Proving the ground-state spin of a triangle of two-orbital ions with four electrons as the crystal field varies

The cluster has six orbitals and four electrons, with model parameters in eV:
- ions A, B and C: orbitals a and b at ε = 0, with a raised by 1; U = 4, J = 0.8
Each atom has Σ εᵢnᵢ + U Σ nᵢ↑nᵢ↓, plus Kanamori's (U − 5J/2)nᵢnⱼ − 2J Sᵢ·Sⱼ + J(c†ᵢ↑c†ᵢ↓cⱼ↓cⱼ↑ + h.c.) for each pair of its orbitals. The hopping −t Σσ (c†ᵢσ cⱼσ + h.c.) has t = 0.4 for A(a)–B(a), B(a)–C(a) and A(a)–C(a).

Let H(λ) be this Hamiltonian with λ eV added to the levels of A(b), B(b) and C(b). E(S) is the finite model's lowest energy with four electrons and total spin S. Which spin is lowest at each point of 0.5 ≤ λ ≤ 4?

Lower bounds are rounded down (after a tiny safety margin that can shift even round values), intervals where the spin is proved are rounded inwards, and those that contain a crossing outwards. Percentages come from the printed intervals.

Values on a grid prove nothing in between, but each E is a minimum of functions linear in λ, and so is concave. It therefore lies above the chord through any two lower bounds, between their points, and below the straight line ⟨H(λ)⟩ of any one trial state, whose slope is that state's occupation of the raised orbitals. The lower bounds below come from verified Cholesky factorizations (the numbers of multiplets are 105 for S = 0, 105 for S = 1 and 15 for S = 2; 0.3 s in all), and the lines from the lowest state at each point, rounded upwards.

λ | E(0) ≥ | line above E(0) | E(1) ≥ | line above E(1) | E(2) ≥ | line above E(2)
0.5 | 3.6999 | 2.2001 + 3.0001λ | 3.4193 | 1.9194 + 3.0001λ | 3.2999 | 1.8001 + 3.0001λ
1 | 4.9305 | 2.9224 + 2.0083λ | 4.8877 | 2.8804 + 2.0074λ | 4.7999 | 1.8001 + 3.0001λ
1.3 | 5.5326 | 2.9254 + 2.0057λ | 5.4895 | 2.883 + 2.0051λ | 5.6999 | 1.8001 + 3.0001λ
1.4 | 5.7000 | 4.2849 + 1.0109λ | 5.6900 | 2.8837 + 2.0046λ | 5.9999 | 1.9673 + 2.8806λ
1.5 | 5.8011 | 4.2867 + 1.0097λ | 5.8715 | 4.3681 + 1.0024λ | 6.0999 | 4.6001 + 1.0001λ
2 | 6.3048 | 4.2934 + 1.0058λ | 6.3725 | 4.3694 + 1.0016λ | 6.5999 | 4.6001 + 1.0001λ
2.5 | 6.8071 | 4.2977 + 1.0039λ | 6.8732 | 4.3704 + 1.0012λ | 7.0999 | 4.6001 + 1.0001λ
2.7 | 7.0078 | 4.299 + 1.0034λ | 7.0515 | 6.8712 + 0.0669λ | 7.2999 | 4.6001 + 1.0001λ
3 | 7.3087 | 4.3007 + 1.0028λ | 7.0692 | 6.9128 + 0.0522λ | 7.5999 | 4.6001 + 1.0001λ
4 | 7.4278 | 7.3041 + 0.031λ | 7.1067 | 6.9994 + 0.0269λ | 8.5999 | 4.6001 + 1.0001λ

The lines above E(1) from λ = 3 and 4 meet at λ ≈ 3.423, at a height of 7.0915. The nearest rival chord, under E(0), is at 7.3591 there and clears both ends too, so S = 1 on that whole interval. Between λ = 1 and 1.3, the chord under E(1) minus the line 1.8001 + 3.0001λ above E(2) goes from 0.0875 to −0.21073, which gives S = 2 from 1 up to 1.0880. Between λ = 1.4 and 1.5, the chord under E(0) minus the line 2.8837 + 2.0046λ above E(1) goes from 0.00986 to −0.0895, which gives S = 1 from 1.4 up to 1.4099. Between λ = 2.7 and 3, the chord under E(1) minus the line 4.299 + 1.0034λ above E(0) goes from 0.04332 to −0.2400, which gives S = 0 from 2.7 up to 2.7458. The points were chosen one at a time, each near the middle of a long stretch that was still open. Using every interval's chords and the lines from its two ends, they decide this much:

point added | proved | share of the range left open
0.5 and 4 | S = 2 on (0.5, 0.56); S = 1 on (3.7, 4) | 90%
2 | S = 2 on (0.5, 0.61); S = 0 on (1.93, 2.1); S = 1 on (3.4, 4) | 75%
1 | S = 2 on (0.5, 1.05); S = 0 on (1.86, 2.1); S = 1 on (3.4, 4) | 60%
3 | S = 2 on (0.5, 1.05); S = 0 on (1.86, 2.21); S = 1 on (2.75, 4) | 39%
1.5 | S = 2 on (0.5, 1.08); S = 1 on (1.15, 1.16) and (2.75, 4); S = 0 on (1.43, 2.21) | 25%
2.5 | S = 2 on (0.5, 1.08); S = 1 on (1.15, 1.16) and (2.75, 4); S = 0 on (1.43, 2.6) | 14%
1.3 | S = 2 on (0.5, 1.08); S = 1 on (1.09, 1.36) and (2.75, 4); S = 0 on (1.43, 2.6) | 6.6%
2.7 | S = 2 on (0.5, 1.088); S = 1 on (1.089, 1.364) and (2.748, 4); S = 0 on (1.422, 2.745) | 1.8%
1.4 | S = 2 on (0.5, 1.088); S = 1 on (1.0886, 1.4099) and (2.7471, 4); S = 0 on (1.4127, 2.7458) | 0.13%

The quintet and the triplet cross somewhere in 1.0880 ≤ λ ≤ 1.0886. At λ = 1 their lines' slopes are 3.0001 and 2.0074, so raising λ favours the triplet. The triplet and the singlet cross somewhere in 1.4099 ≤ λ ≤ 1.4127. At λ = 1.4 their lines' slopes are 2.0046 and 1.0109, so raising λ favours the singlet. The singlet and the triplet cross somewhere in 2.7458 ≤ λ ≤ 2.7471. At λ = 2.7 their lines' slopes are 1.0034 and 0.0669, so raising λ favours the triplet.